Anticommutation bounds for the Kitaev–Heisenberg model on a square prism

With Pauli matrices X, Y, Z on 8 sites, H is the sum of
2XᵢXⱼ + YᵢYⱼ + ZᵢZⱼ on i–j = 1–2, 3–4, 5–6, 7–8
XᵢXⱼ + 2YᵢYⱼ + ZᵢZⱼ on i–j = 1–5, 2–3, 4–8, 6–7
XᵢXⱼ + YᵢYⱼ + 2ZᵢZⱼ on i–j = 1–4, 2–6, 3–7, 5–8
Bound its lowest eigenvalue E₀.

Bounds, including those on the stars' eigenvalues, are rounded outwards (lower ones down, upper ones up). Percentages come from the printed bounds.

The 36 terms alone give E₀ ≥ −12×2 − 24×1 = −48. If strings P anticommute in pairs, (Σ cP)² = Σ c². Split H into such groups, and add up their minima:
  2X₁X₂ + 2Y₁Y₅ + 2Z₁Z₄ ≥ −√12
  Y₁Y₂ + Z₁Z₅ + X₁X₄ ≥ −√3
  Z₁Z₂ + X₁X₅ + Y₁Y₄ ≥ −√3
  2X₃X₄ + 2Y₂Y₃ + 2Z₃Z₇ ≥ −√12
  Y₃Y₄ + Z₂Z₃ + X₃X₇ ≥ −√3
  Z₃Z₄ + X₂X₃ + Y₃Y₇ ≥ −√3
  2X₅X₆ + 2Y₆Y₇ + 2Z₂Z₆ ≥ −√12
  Y₅Y₆ + Z₆Z₇ + X₂X₆ ≥ −√3
  Z₅Z₆ + X₆X₇ + Y₂Y₆ ≥ −√3
  2X₇X₈ + 2Y₄Y₈ + 2Z₅Z₈ ≥ −√12
  Y₇Y₈ + Z₄Z₈ + X₅X₈ ≥ −√3
  Z₇Z₈ + X₄X₈ + Y₅Y₈ ≥ −√3
So E₀ ≥ −4×√12 − 8×√3 ≥ −27.713.

Or split H into stars, each with half of each of one site's bonds. Their lowest eigenvalues are at least −3.346 for {1…8}, so E₀ ≥ −26.768.

From above, take a stabilizer state with X₁X₄ = Y₁Y₄ = X₂X₆ = Y₂Y₆ = X₃X₇ = Y₃Y₇ = X₅X₈ = Y₅Y₈ = −1. Then Z₁Z₄ = −X₁X₄·Y₁Y₄ = −1, Z₂Z₆ = −X₂X₆·Y₂Y₆ = −1, Z₃Z₇ = −X₃X₇·Y₃Y₇ = −1 and Z₅Z₈ = −X₅X₈·Y₅Y₈ = −1. The other 24 terms average 0, as each anticommutes with one of these (X₁X₂ with Y₁Y₄, Y₁Y₂ with X₁X₄, Z₁Z₂ with X₁X₄, X₃X₄ with Y₁Y₄, Y₃Y₄ with X₁X₄, Z₃Z₄ with X₁X₄, X₅X₆ with Y₂Y₆, Y₅Y₆ with X₂X₆, …). So E₀ ≤ −4×2 − 8×1 = −16.

Diagonalization certifies −25.73878 ≤ E₀ ≤ −25.73877. Relative to that upper bound, the groups are 7.7% off, the stars 4.0% and the stabilizer state 38%. A moment bound minimizes ⟨H⟩ requiring only ⟨O†O⟩ ≥ 0, for O in the span of 1 and:
  the 24 single Paulis (18 moments after symmetry): no gain over −48
  the 36 terms, knowing only which anticommute (Lovász): E₀ ≥ −27.713, 7.7% off
  the terms, with their true products (81 moments): E₀ ≥ −27.713, 7.7% off
  + all strings on a site or bond (144 moments): E₀ ≥ −26.181, 1.7% off
  + products of touching terms (498 moments, 3 s): E₀ ≥ −25.7388, <0.001% off
  + products of any two terms (1002 moments, 60 s): E₀ ≥ −25.7388, <0.001% off

Uncertified means of each type of term:
term | Lovász | last relaxation | a ground state
XX on 1–2, 3–4, 5–6, … | −0.577 | −0.541 | −0.541
YY on 1–2, 3–4, 5–6, … | −0.577 | −0.523 | −0.523
ZZ on 1–2, 3–4, 5–6, … | −0.577 | −0.523 | −0.523
XX on 1–5, 2–3, 4–8, … | −0.577 | −0.533 | −0.533
YY on 1–5, 2–3, 4–8, … | −0.577 | −0.540 | −0.540
ZZ on 1–5, 2–3, 4–8, … | −0.577 | −0.540 | −0.540
XX on 1–4, 2–6, 3–7, … | −0.577 | −0.533 | −0.533
YY on 1–4, 2–6, 3–7, … | −0.577 | −0.540 | −0.540
ZZ on 1–4, 2–6, 3–7, … | −0.577 | −0.540 | −0.540